Extending a lower bound as orbitals are added: 3 electrons in 4 orbitals of the radical [BH]C=N with its B–C–N–H6 dihedral at 20°

The radical CH₃BN (SMILES [BH]C=N), turned about its C–N bond so that the dihedral B–C–N–H6 is 20° (from 0°). Bond lengths in Å: B–C 1.43; C–N 1.33. We keep 3 electrons in 4 localized ROHF/cc-pVDZ orbitals of the doublet, and freeze the other 18. Filled in the mean field: 1 = π(B–C–N). Half filled: 2 = p(B) − p(N). Empty: 3 = π*(B–C), 4 = p(B).

Let a_p and b_p remove an up and a down electron from orbital p, and E_pq = a_p†a_q + b_p†b_q. Then H = Σ h_pq E_pq + ½ Σ (pq|rs) (E_pq E_rs − δ_qr E_ps) is defined by these rounded integrals, with h_pq = h_qp and (pq|rs) = (qp|rs) = (rs|pq). Any others are set to zero. That can drop small repulsion integrals, apart from their mean field, which we add to h. With that and the rounding, this H is only a model of the active space. Energies are in millihartree.
h11 = −1174, h22 = −950, h33 = −740, h44 = −758, h12 = 96, h13 = 62, h14 = −6, h23 = 75, h24 = 5
(11|11) = 414, (11|22) = 376, (11|33) = 398, (11|44) = 309, (22|22) = 412, (22|33) = 349, (22|44) = 312, (33|33) = 436, (33|44) = 357, (44|44) = 483
(12|12) = 106, (13|13) = 87, (14|14) = 7, (23|23) = 78, (24|24) = 11, (34|34) = 12
(11|12) = −27, (11|13) = −49, (11|14) = 5, (11|23) = −48, (11|24) = −7, (22|12) = −70, (22|13) = 23, (22|14) = 7, (22|23) = −49, (22|24) = −10, (22|34) = 4, (33|12) = 27, (33|13) = −57, (33|14) = 2, (33|23) = −7, (33|34) = −2, (44|12) = 55, (44|13) = 30, (44|14) = −10, (44|23) = 63, (44|24) = 7
(12|13) = −21, (12|14) = −9, (12|23) = 71, (12|24) = 11, (12|34) = −4, (13|14) = −3, (13|23) = 27, (13|24) = −2, (13|34) = 3, (14|23) = −8, (14|24) = 5, (14|34) = 7, (23|24) = 9, (24|34) = 8

We have numbered the empty orbitals roughly in order of falling occupation, from a preliminary diagonalization of the whole active space. We begin with orbitals 1 to 3, dropping every term of H that has another, and then bring back orbital 4. H, E₀, the operators and the sums over orbitals always refer to the orbitals kept so far.

E₀ is the lowest energy of this finite-basis H for 3 electrons with total spin 1/2. ⟨H⟩ is linear in the moments γ_pq = ⟨E_pq⟩ and Γ(pq|rs) = ⟨E_pq E_rs⟩ − δ_qr γ_ps, the spin-free one- and two-electron reduced density matrices (RDMs). As H is real, we can take the state to be real, with γ_pq = γ_qp and Γ(pq|rs) = Γ(rs|pq) = Γ(qp|sr). Minimizing ⟨H⟩ over all values of the moments that meet a chosen set of necessary conditions is a semidefinite program, and gives a lower bound (the variational 2-RDM method, or bootstrap).

Our operators are the excitations E_pq, the triplet excitations M_pq = √6 b_p†a_q, the singlet pairs S_pq = b_q a_p + b_p a_q, the triplet pairs T_pq = √6 a_q a_p, the hole pairs S† and T†, and c_p = √2 a_p and c†. The square roots only clear fractions. Averaging a state over all directions of its spin leaves γ and Γ unchanged, so we always do so, for trial states too. Then γ and Γ determine the averages of our operators' products. Normal ordering gives
⟨E_pq†E_rs⟩ = δ_pr γ_qs + Γ(qp|rs)
⟨M_pq†M_rs⟩ = 3δ_pr γ_qs − Γ(qp|rs) − 2Γ(qs|rp)
⟨S_pq†S_rs⟩ = Γ(pr|qs) + Γ(ps|qr)

The N-representability conditions that we impose are:
- Sum rules, two for the number of electrons and one for the total spin: Σ γ_pp = 3, Σ_r Γ(pq|rr) = 2γ_pq and Σ Γ(pq|qp) = 0.
- Box bounds: 0 ≤ γ_pp ≤ 2, 0 ≤ Γ(pp|qq) ≤ 4, and any other γ is within ±1 and Γ within ±2.
- ⟨A†A⟩ ≥ 0 for each single operator A above.
- The square O†O has ⟨O†O⟩ ≥ 0 for every real combination O of the operators in a chosen basis, so that their moment matrix ⟨A†B⟩ is positive semidefinite. It has a block for each type of operator, and the constant 1 counts as type E. Complete blocks give the P (S, T), Q (S†, T†) and G (E, M) conditions.

This H is small enough to diagonalize, so we do that first. To make a trial state, we take the main kets of the exact lowest state, and optimize and round their amplitudes. This trial state, which we don't normalize, gives an upper bound. In its kets, pq creates the singlet pair a_p†b_q† + a_q†b_p†, pp creates a_p†b_p†, and a lone p creates a_p†.
ψ = 100|11 2⟩ − 13|33 2⟩ + 9|11 3⟩ + 9|23 1⟩ − 8|12 3⟩ − 4|22 3⟩ + 4|33 1⟩
Its energy is U ≈ −2268.169, and its correlation energy, counted from its first ket, is 30. The orbitals hold 1.92, 0.99 and 0.08 electrons, each rounded separately. By the gap we mean U minus the lower bound, and by a gain or loss a rise or fall of the lower bound. We also solve with complete blocks beforehand, and use that bound and E₀ to judge our progress and decide when to stop.

We start with an empty basis. The bound is then −4806.

At each step we look for single operators or small groups that would rule out the current minimizer, and shortlist them, mainly by cheap estimates that use ψ. We try each candidate by solving again, and keep the one that raises the bound most per operator. Those that we show or work through are picked afterwards: the winner, and a sample that favours large gains and violations. Choices are made before rounding, and ties or very near ties are broken arbitrarily. Gains, losses and computed bounds follow from the rounded gaps, so a very small gain or loss shows as zero. Moments, matrix entries, weights and other diagnostics are each rounded from unrounded values, so they can disagree in the last digits, or show as zero when small. Numbers are computed in floating point unless they are called proved. Proved bounds are rounded outwards, and the windows between them come from the printed numbers, as do percentages. By the minimizer we mean the optimal moments, taken near their analytic centre if they aren't unique.

In tables, O combines the new operators, and perhaps some already in the basis, so that its square has a negative average at the minimizer.

Steps 1 to 10, showing only what we keep:
step | gap | add | O | ⟨O†O⟩ | in ψ | gain
1 | 2538 | S12†, S22†, S23†, S33† | S12† + 0.8 S23† − 0.6 S22† + 0.5 S33† | −22 | 1.2 | 1157
2 | 1381 | S11† | S11† − S12† | −8.1 | 0.16 | 674
3 | 707 | S13† | S13† − 0.7 S33† | −6.5 | 1.8 | 521
4 | 185.5 | E13, E23 | E13 + E23 | −2.5 | 0.11 | 64.5
5 | 121.0 | E21 | E23 + 0.8 E21 | −2.3 | 0.29 | 42.8
6 | 78.2 | E32 | E23 + 0.6 E32 | −0.37 | 0.45 | 22.9
7 | 55.3 | E11 | E23 + 0.4 E32 − 0.3 E11 | −0.32 | 0.44 | 23.1
8 | 32.2 | E12 | E12 − E13 | −3.3 | 0.10 | 5.2
9 | 27.04 | E33 | E23 + E33 | −0.27 | 0.22 | 7.43
10 | 19.61 | E31 | E13 − 0.4 E12 + 0.2 E31 | −0.071 | 0.014 | 10.43

The dual solution is a certificate: it writes ⟨H⟩ as the bound plus nonnegative terms, such as weighted squares. A term's slack is its value in ψ, so the slacks add up to the gap and show where the bound, or ψ, falls short. In a tight certificate, an operator's square can therefore have a large weight only if the operator nearly annihilates ψ. A certificate's split into squares isn't unique, so squares that we quote in different places can come from different splits. If a square averages to −v at the minimizer, forcing it up to zero should raise the bound by about kv²/2, where k is its stiffness. A new operator often gains more than that, since it allows other squares too. One extra solve gives the stiffness of every square: 1/k = gᵀ(∇²Φ)⁻¹g, where g is the gradient of that average with respect to the independent moments, and Φ = −μ Σ log det is the interior-point solver's barrier, summed over the blocks and scalar inequalities, at the central path's point with μ = gap/200.

Step 11. The gap is 9.18. We try 17 candidates, and show 9.
Terms with most slack, taking at most one from each block: the square of E23 + 0.57 E13 + 0.42 E12 + 0.24 E32 + … with weight 124 has 3.4; the square of S11† − 0.9 S13† + 0.81 S22† + 0.26 S33† + … with weight 23 has 1.4.
add | lowest eigenvector of the enlarged matrix | eigenvalue −v | eigenvector's square in ψ | k | kv²/2 | gain
1 | 0.5 E23 + 0.5 E33 − 0.3 E13 − 0.6 + … | −0.024 | 0.013 | 10000 | 2.9 | 3.19
E22 | 0.6 E22 − 0.5 E23 − 0.4 E33 − 0.3 E11 + … | −0.091 | 0.049 | 670 | 2.8 | 3.19
M12, M13, M31 | 0.8 M13 − 0.6 M12 − 0.2 M31 | −0.048 | 0.082 | 420 | 0.48 | 0.44
S11, S33 | S33 + 0.1 S11 | −0.054 | 0.0081 | 120 | 0.17 | 0.11
S12, S22, S33 | 0.8 S22 + 0.6 S33 + 0.2 S12 | −0.28 | 0.068 | 62 | 2.4 | 3.28
S13, S22 | 0.9 S22 + 0.5 S13 | −0.024 | 0.0093 | 3600 | 1.0 | 0.84
S22, S23 | 0.8 S22 − 0.6 S23 | −0.14 | 0.041 | 300 | 2.9 | 2.47
S22, S33 | 0.7 S22 + 0.7 S33 | −0.22 | 0.035 | 75 | 1.8 | 2.83
T13†, T23† | T13† − 0.2 T23† | −0.036 | 0.18 | 260 | 0.17 | 0.18
We keep the constant.

With 15 operators added, the gap is 5.99. We stop here to keep the program small. We try removing each operator in turn, but drop none.

The sum-of-squares certificate for the conditions that we chose, rounded to rational numbers and verified in exact arithmetic, proves E₀ ≥ −2274.16.

With the trial state, we have proved −2274.16 ≤ E₀ ≤ −2268.16, a window of 6.00, or 20% of ψ's correlation energy. Our earlier diagonalization gave E₀ ≈ −2268.23, so the lower bound is off by 5.93 and the upper by 0.07.

Now bring back orbital 4, p(B). That can lower E₀, so the last lower bound need not hold.

As before, we first diagonalize H, solve with complete blocks, and make a trial state:
ψ = 200|11 2⟩ − 25|33 2⟩ + 18|11 3⟩ + 17|23 1⟩ − 15|12 3⟩ + 8|33 1⟩ − 7|22 3⟩ + 6|11 4⟩ − 3|12 4⟩ + 3|24 1⟩ + 2|14 3⟩ − 2|22 4⟩
Its energy is U ≈ −2268.740, and its correlation energy, counted from its first ket, is 31. The orbitals hold 1.93, 0.99, 0.08 and 0.00 electrons.

With the basis that we have, the bound is −3354.

No operator in the basis acts on the new orbital yet. So for as long as box bounds account for over 30% of the gap, we try whole classes of operators that do, and keep the class that gains most per operator if it closes at least a fifth of the gap. The gap is 1085.
Terms with most slack: the square of S23† − 0.59 S22† − 0.45 S12† − 0.13 S11† + … with weight 72 has 106; the square of T12 with weight 33 has 93.
The off-diagonal moments that lower the minimizer's energy most, relative to ψ, are Γ(23|44) = −1.29 (0.00 in ψ; coefficient 126 in ⟨H⟩, counting every term with this moment), Γ(22|23) = 1.25 (0.00 in ψ; coefficient −98 in ⟨H⟩) and Γ(13|44) = −1.30 (0.00 in ψ; coefficient 60 in ⟨H⟩).
add | gain
E14, E24, E34 | 470
E14, E24, E34, E41, E42, E43, E44 | 1068
E41, E42, E43 | 488
M14, M24, M34 | 96
M14, M24, M34, M41, M42, M43, M44 | 383
M41, M42, M43 | 132
S14, S24, S34, S44 | 212
S14†, S24†, S34†, S44† | 705
T14, T24, T34 | 13
T14†, T24†, T34† | 5
We keep S14†, S24†, S34† and S44†.

Steps 1 to 4, showing only what we keep:
step | gap | add | O | ⟨O†O⟩ | in ψ | gain
1 | 380 | E22 | E22 − E23 | −2.4 | 0.90 | 196
2 | 183.6 | E24 | E23 + E24 | −5.5 | 0.11 | 79.5
3 | 104.1 | E34 | E34 − 0.6 E31 − 0.6 E33 | −4.5 | 0.70 | 50.4
4 | 53.7 | E43 | E34 + E43 | −2.2 | 0.08 | 17.4

Step 5. The gap is 36.3. We try 22 candidates.
Slack in each block or other part of the certificate, leaving out any that rounds to zero: box bounds 0.4, single operators 2.3, E 11.3, S† 22.3.
Terms with most slack: the square of S14† − 0.37 S12† − 0.35 S13† − 0.29 S11† + … with weight 31 has 10; the square of E23 − 0.77 E33 − 0.75 E11 + 1.94 + … with weight 62 has 7.
Off the diagonal, the energy is lowered most by γ12 = −0.19 (−0.02 in ψ; coefficient 192 in ⟨H⟩), Γ(13|13) = −0.40 (−0.23 in ψ; coefficient 87 in ⟨H⟩), Γ(11|23) = 0.29 (0.18 in ψ; coefficient −96 in ⟨H⟩) and γ13 = −0.10 (−0.01 in ψ; coefficient 124 in ⟨H⟩).
As a check, we then solve for each operator not yet in block E, with these gains: E14 → 15.7; E41 → 6.6; E42 → 4.8; E44 → 0.0.
The best of these is also the best of our candidates. We keep E14, which moves an electron from p(B) to π(B–C–N). Since E14 takes an electron from the nearly empty p(B), it nearly annihilates ψ, and its square averages to only 0.0005 there. The new certificate has E14 in the square of E14 + 0.38 E43 − 0.17 E32 − 0.47 + …, with weight 34, and its cross terms with E14 supply −12 of the coefficient −16 of Γ(14|23) in ⟨H⟩.

Step 6. The gap is 20.58. We try 22 candidates, and show 11.
Terms with most slack: the square of S22† − 0.98 S13† + 0.9 S11† + 0.63 S12† + … with weight 9.3 has 5; the square of E23 + 0.86 E13 − 0.75 E11 + 2.09 + … with weight 82 has 4.5.
(a) The minimizer has Γ(24|24) = −0.46 (0.00 in ψ; coefficient 11 in ⟨H⟩), Γ(22|22) = 0 and Γ(44|44) = 0. For O = S22 + S44,
⟨O†O⟩ = 2Γ(22|22) + 2Γ(44|44) + 4Γ(24|24) = 0.00 + 0.00 − 1.84 = −1.84, against less than 0.01 in ψ.
Adding S22 and S44 would give the enlarged matrix the lowest eigenvalue −0.92, whose eigenvector's square has stiffness 13, which suggests a gain of 5.5. They gain 3.62.
(b) The minimizer has Γ(13|13) = −0.38 (−0.23 in ψ; coefficient 87 in ⟨H⟩), Γ(13|31) = 0.03 (−0.05 in ψ; coefficient 87 in ⟨H⟩), γ11 = 1.90, γ33 = 0.067 and Γ(11|33) = 0.029. For O = M13 − 0.2 M31,
⟨O†O⟩ = [3γ33 − 2Γ(11|33) − Γ(13|31)] + 0.04[3γ11 − 2Γ(11|33) − Γ(13|31)] + 1.2Γ(13|13) = 0.113 + 0.224 − 0.456 = −0.119, against 0.12 in ψ.
Adding M13 and M31 would give eigenvalue −0.11 and stiffness 170, so we expect 1.0. They gain 1.33.
(c) The minimizer has γ22 = 0.92, γ44 = 0.12 and Γ(24|42) = −0.05. For O = E24 + 0.5 E42,
⟨O†O⟩ = [γ44 + Γ(24|42)] + 0.25[γ22 + Γ(24|42)] + Γ(24|24) = 0.070 + 0.218 − 0.460 = −0.172, against 0.25 in ψ.
Adding E42 would give eigenvalue −0.23 and stiffness 110, so we expect 2.9. It gains 3.80.
Gains from other candidates: M23, M24 and M42 → 1.83; M24, M41 and M42 → 1.10; M24 and M42 → 0.87; S14 and S24 → 0.82; S23 and S24 → 0.73; S23 and S33 → 0.32; S24 and S34 → 0.73; T12, T13 and T24 → 0.44.
We keep E42, which moves an electron from p(B) − p(N) to p(B).

Step 7. The gap is 16.78. We try 22 candidates, and show 8.
Slack by part: box bounds 0.3, single operators 3.5, E 9.6, S† 3.4.
add | eigenvector | −v | in ψ | k | kv²/2 | gain
E41 | 0.6 E24 + 0.4 E14 − 0.3 E23 + 0.08 E41 + … | −0.010 | 0.037 | 4600 | 0.23 | 0.56
M13, M22, M31 | M13 − 0.2 M31 − 0.1 M22 | −0.14 | 0.040 | 220 | 2.2 | 2.48
S11, S22, S33 | 0.8 S33 + 0.6 S22 + 0.1 S11 | −0.31 | 0.011 | 76 | 3.7 | 4.52
S11, S33 | S33 + 0.2 S11 | −0.13 | 0.020 | 450 | 3.8 | 2.89
S14, S24 | 0.7 S14 + 0.7 S24 | −0.026 | 0.0003 | 830 | 0.28 | 0.52
S22, S33 | 0.7 S22 + 0.7 S33 | −0.23 | 0.035 | 63 | 1.7 | 1.92
S22, S33, S44 | 0.7 S22 + 0.5 S33 + 0.5 S44 | −0.31 | 0.021 | 36 | 1.7 | 2.54
T12, T13, T24 | T13 − 0.2 T24 − 0.1 T12 | −0.049 | 0.070 | 600 | 0.72 | 0.80
We keep S11, S22 and S33. To see why S33 and S11 go together, note that S33|33 2⟩ = S11|11 2⟩. These kets have amplitudes −25 and 200 in ψ, so they cancel in S33 + 0.12 S11. Its square averages to 0.0066 in ψ, against 0.065 for S33 alone. The new certificate has S11 in the square of S33 + 0.33 S22 + 0.18 S11, with weight 28, and its cross terms with S11 supply 20 of the coefficient 87 of Γ(13|13) in ⟨H⟩.

Step 8. The gap is 12.26. We try 22 candidates, and show 8.
Slack by part: single operators 3.9, E 6.1, S 0.6, S† 1.7.
Terms with most slack: the square of E13 − 0.69 E33 − 0.68 E11 + 1.5 + … with weight 83 has 2.3; the square of T23 with weight 27 has 1.7; the square of S11† + 0.41 S22† − 0.37 S12† − 0.27 S13† + … with weight 33 has 1.1.
(a) The minimizer has Γ(24|24) = −0.09 (0.00 in ψ; coefficient 11 in ⟨H⟩), Γ(22|22) = 0.00 and Γ(44|44) = 0. For O = S22 + S44,
⟨O†O⟩ = 2Γ(22|22) + 2Γ(44|44) + 4Γ(24|24) = 0.00 + 0.00 − 0.36 = −0.36, against 0.005 in ψ.
Adding S44 would give eigenvalue −0.19 and stiffness 34, so we expect 0.61. It gains 1.14.
(b) The minimizer has γ11 = 1.900 (1.929 in ψ), Γ(11|12) = −0.106 (−0.02 in ψ; coefficient −54 in ⟨H⟩), Γ(11|11) = 1.900 (1.890 in ψ), Γ(11|22) = 1.85 and Γ(12|21) = −0.89. For O = M11 − 0.1 M21,
⟨O†O⟩ = [3γ11 − 3Γ(11|11)] + 0.01[3γ11 − 2Γ(11|22) − Γ(12|21)] + 0.6Γ(11|12) = 0.000 + 0.029 − 0.064 = −0.035, against 0.13 in ψ.
Adding M11 and M21 would give eigenvalue −0.035 and stiffness 320, so we expect 0.20. They gain 0.27.
Gains from other candidates: E41 → 0.84; M23, M32 and M33 → 0.22; S12 → 0.99; S34 → 0.51; T12 and T13 → 0.62; T12 and T23 → 0.41.
We keep S44, which takes a singlet pair from p(B). Since S44 takes an electron from the nearly empty p(B), it nearly annihilates ψ, and its square averages to about 0 there. The new certificate has S44 in the square of S44 + 0.06 S33 + 0.06 S22 + 0.04 S11, with weight 51.

Steps 9 to 12, showing only what we keep:
step | gap | add | O | ⟨O†O⟩ | in ψ | gain
9 | 11.12 | S12 | S33 + 0.8 S22 + 0.3 S12 + 0.2 S11 | −0.086 | 0.074 | 1.34
10 | 9.78 | S23 | S23 + 0.4 S33 + 0.3 S12 | −0.057 | 0.0074 | 1.41
11 | 8.37 | S34 | S22 + S34 | −0.15 | 0.005 | 0.61
12 | 7.76 | S24 | S24 + S34 | −0.063 | 0.0012 | 1.14

With 18 operators added, the gap is 6.62. We stop here to keep the program small. We try removing each operator in turn, and drop S13†, S14†, S34† and S44†, which add little. The gap is then 6.70.

The sum-of-squares certificate for the conditions that we chose, rounded to rational numbers and verified in exact arithmetic, proves E₀ ≥ −2275.45. These are some of its main squares:
weight | operator | slack
167 | E13 − 0.44 E33 − 0.4 E11 + 0.9 + … | 1.1
124 | E23 + 0.56 E12 − 0.49 E11 + 1.28 + … | 1.0
79 | E12 − 0.56 E22 + 0.17 E32 + 0.4 + … | 0.7
40 | S12† − 0.65 S11† − 0.54 S22† + 0.22 S23† + … | 0.2
36 | S33 + 0.43 S23 + 0.23 S22 + 0.22 S12 + … | 0.2
The sum E11 + E33 counts the electrons in π(B–C–N) and π*(B–C) together, and that number fluctuates much less than its parts: its variance is 0.012 in ψ, against 0.10 for E33 alone.

With the trial state, we have proved −2275.45 ≤ E₀ ≤ −2268.73, a window of 6.72, or 22% of ψ's correlation energy. Our earlier diagonalization gave E₀ ≈ −2268.99, so the lower bound is off by 6.46 and the upper by 0.26.

Here is a summary, with the gaps that complete blocks would leave, alone and with the T1 and T2 conditions (⟨O†O + OO†⟩ ≥ 0 for every cubic O):
orbitals | operators kept | gap | with P, Q and G | with T1 and T2 too
3 | 15 | 5.99 | 1.857 | 0.062
4 | 29 | 6.70 | 2.259 | 0.272